Temple and Schur bounds for Cr₄Cu as a bow tie

Site 1 is Cu²⁺ (s = 1/2); sites 2, 3, 4, 5 are Cr³⁺ (s = 3/2). H = Σ J Sᵢ·Sⱼ over 6 bonds (model values, cm⁻¹):
J = 22 on 1–3
J = 20 on 1–2, 1–4, 1–5
J = 8 on 4–5
J = 6 on 2–3
Bound E(S), the lowest energy of total spin S, and find the ground state's spin.

Bounds are rounded outwards (lower ones down, upper ones up), and the squared elements w and the terms of Schur's sum are rounded up. Errors and differences come from the printed numbers.

With S(…) summing spins, H is H₀ = 6 S₂·S₃ + 8 S₄·S₅ + 20 S₁·S(2,3,4,5) plus V = 2 S₁·S₃. If S(2,3), S(4,5) and S(2,3,4,5) have spins a, b and c, H₀ has Kambe's levels ε = 3 a(a+1) + 4 b(b+1) − 10 c(c+1) + 10 S(S+1) − 60. Also 2 S₁·S₃ ≥ −2×(1/2)×(3/2 + 1) = −2.5.

By Weyl, a sector's nth level is at least its nth ε − 2.5; ρ is this bound for n = 2. Its first Kambe state has ⟨H⟩ = η ≥ E, where each bond of V adds J × projection factors × the dot product of the groups it joins. V's squared elements w to other states follow from 6j symbols, and only nonzero ones are listed. Temple gives E ≥ η − Σw/(ρ − η) if η < ρ. The Schur complement gives E ≥ L if L < ρ and Σ w/(ε − 2.5 − L) ≤ η − L.

S = 3/2, 20 multiplets: (a, b, c) = (1, 1, 2) at ε = −68.5, (2, 0, 2) at −64.5, (0, 2, 2) at −58.5, (2, 1, 2) at −56.5, …
  η = −68.5 + 2×(1/4)×(−3/2) = −69.25, and ρ = −67.
  To (2, 1, 2) at −56.5: w = 2²×9/80 = 0.45
  To (0, 1, 1) at −34.5: w = 2²×25/32 = 3.125
  To (1, 1, 1) at −28.5: w = 2²×5/64 = 0.3125
  To (2, 1, 1) at −16.5: w = 2²×1/80 = 0.05
  Temple: E ≥ −69.25 − 3.9375/2.25 ≥ −71.000.
  Schur: L = −69.399 works, as 0.45/10.399 + 3.125/32.399 + 0.3125/38.399 + 0.05/50.399 ≤ 0.0433 + 0.0965 + 0.0082 + 0.001 = 0.149 ≤ 0.149.

S = 5/2, 21 multiplets: (a, b, c) = (2, 1, 3) at ε = −66.5, (1, 2, 3) at −62.5, (3, 0, 3) at −56.5, (2, 2, 3) at −50.5, …
  η = −66.5 + 2×(1/3)×(−2) = −407/6, between −67.8334 and −67.8333, and ρ = −65.
  To (3, 1, 3) at −48.5: w = 2²×1/36 < 0.1112
  To (1, 1, 2) at −18.5: w = 2²×7/10 = 2.8
  To (2, 1, 2) at −6.5: w = 2²×7/72 < 0.3889
  To (3, 1, 2) at 11.5: w = 2²×1/720 < 0.005556
  Temple: E ≥ −67.8334 − 3.305656/2.8333 ≥ −69.001.
  Schur: L = −67.907 works, as 0.1112/16.907 + 2.8/46.907 + 0.3889/58.907 + 0.005556/76.907 ≤ 0.0066 + 0.0597 + 0.0067 + 0.0001 = 0.0731 ≤ 0.0736.

S = 1/2, 13 multiplets: (a, b, c) = (1, 0, 1) at ε = −66.5, (0, 1, 1) at −64.5, (1, 1, 1) at −58.5, (0, 0, 0) at −52.5, …
  η = −66.5 + 2×(1/2)×(−1) = −67.5, and ρ = −67.
  To (0, 0, 0) at −52.5: w = 2²×15/16 = 3.75
  Temple: E ≥ −67.5 − 3.75/0.5 ≥ −75.000, worse than Weyl's −69.
  Schur: L = −67.794 works, as 3.75/12.794 ≤ 0.2932 ≤ 0.294.

Diagonalization certifies −69.385938 ≤ E(3/2) ≤ −69.385937. Errors from that upper end, relative to η − E ≈ −69.25 + 69.385937 = 0.135937, with Schur and Ritz keeping the lowest Kambe states exactly:
  Weyl: ≥ −71 (1187%)
  Temple: ≥ −71.000 (1187%)
  1 to 3 states: ≥ −69.399 (9.6%), ≤ −69.25 (100%)
  5 states: ≥ −69.3924 (4.8%), ≤ −69.288 (72%)
  9 states: ≥ −69.38655 (0.45%), ≤ −69.3783 (5.6%)
  16 states: ≥ −69.385938 (<0.01%), ≤ −69.385937 (<0.01%)

For other spins Weyl gives E(7/2) ≥ −63 from (2, 2, 4), E(9/2) ≥ −55 from (3, 2, 5), E(11/2) ≥ −41 from (3, 3, 6), and no less for the rest. So S = 3/2 is lowest, by between −67.907 + 69.385937 = 1.478937 and −67.8333 + 69.385938 = 1.552638 cm⁻¹.